A spin-1 Coulomb problem with Rashba coupling, in an in-plane Zeeman field

In effective atomic units, H = ½p² + (S_xp_y − S_yp_x) − 2S_x − 1/r, with spin-1 matrices S. Enclose E, the lowest level with even parity under x → −x combined with 2S_x² − 1, in the 2D continuum.

Bounds are rounded outwards (lower ones down, upper ones up), and each ε up to which W ≥ 0 is proved is rounded down. Gaps and percentages come from the printed numbers.

Without the attraction, H₀ has the lowest band ½p² − √((p_y − 2)² + p_x²). At its minimum the spin lies along the field, and the energy is E₀ = −1²/2 − 2 = −2.5. Below, a label (m, spin) stands for its normalized projection on the mirror sector, so that m = 0 with +1 has the spinor (|+1⟩ + |−1⟩)/√2.

Absorbing the coupling into a matrix gauge field costs at most (1 + 1)/2, so the diamagnetic inequality gives E ≥ −2 − 1 − 2 = −5. Giving 0.33p² to the attraction puts its lowest level in this sector, n = 1/2, at −2/0.66. Then the band of H₀ − 0.33p² starts at −1²/0.68 − 2 = −59/17. Together, E ≥ −6.501. From above, the trial function e^(−λr) with n, m, spin = 1/2, 0, 0 has ⟨H⟩ = 0.5λ² − 2λ, and λ = 2 gives E ≤ −2.

To prove E ≥ ε, show that H − ε has no negative eigenvalue. For a share t of the kinetic energy, write H − ε = [t(p² + λ²)/2 − 1/r] + W. The bracket is diagonal in the Sturmians, which are Coulomb functions with the common exponent λ and ⟨1/r⟩ = 1. Its entries are tλn − 1, with n = radial nodes + |m| + ½, so only the first few are negative. If W ≥ 0, then W ≥ WP(PWP)⁻¹PW for any projector P (Aronszajn), and with P on a few Sturmians that leaves a finite matrix.

Now P takes all Sturmians with n ≤ N. The upper bound is Rayleigh–Ritz's in the same shells, with its own λ, and both are checked in interval arithmetic.
N | functions | λ | t | lower | upper | gap/binding | seconds, given λ
1/2 | 2 | 2.4 | 0.58 | −4.92 | −4.00 | 0.43 | 0.009
3/2 | 7 | 2.4 | 0.54 | −4.667 | −4.593 | 0.035 | 0.01
5/2 | 15 | 2.4 | 0.539 | −4.6418 | −4.6376 | 0.0020 | 0.01
9/2 | 40 | 2.4 | 0.539 | −4.6403848 | −4.6403709 | 6.5e-6 | 0.02
13/2 | 77 | 2.4 | 0.53 | −4.640380678 | −4.640380632 | 2.1e-8 | 0.02
The binding energy obeys 2.140380632 ≤ E₀ − E ≤ 2.140380678, and relative gaps use its lower end. The earlier lower bounds fall short of the best upper one by 17% (diamagnetic inequality) and 87% (shared kinetic energy).

At N = 5/2 and λ = 2.4, a small t leaves more Sturmians with tλn < 1, and a large t makes W ≥ 0 fail sooner:
t | 1/(tλ) | W ≥ 0 is proved up to ε = | lower
0.05 | 8.33 | −2.671 | none found
0.1 | 4.17 | −2.844 | none found
0.3 | 1.39 | −3.579 | −4.6489
0.539 | 0.773 | −4.637 | −4.6418
0.76 | 0.548 | −6.273 | −6.28

The best Ritz function's moments (uncertified), with the first trial's in brackets, are ⟨1/r⟩ ≈ 4.12 (4.00), ⟨r⟩ ≈ 0.479 (0.500), ⟨S_xp_y − S_yp_x⟩ ≈ −1.27 (0) and ⟨S_x⟩ ≈ 0.973 (0). The weights of abs(m) = 0, 1 and 2 are 0.8415, 0.1525 and 0.0059, with the rest at higher abs(m).

Other levels, bounded the same way:
sector | level | lower | upper | level − E ≥ | ≤
odd mirror parity | 1 | −2.9883 | −2.9882 | 1.6520 | 1.6522

Varying the Zeeman field:
Zeeman field | E₀ | binding at least | at most
0 | −0.5 | 2.3828 | 2.3829
1 | −1.5 | 2.1766 | 2.1767
2 | −2.5 | 2.1403 | 2.1404
4 | −4.5 | 2.1032 | 2.1033
8 | −8.5 | 2.0692 | 2.0694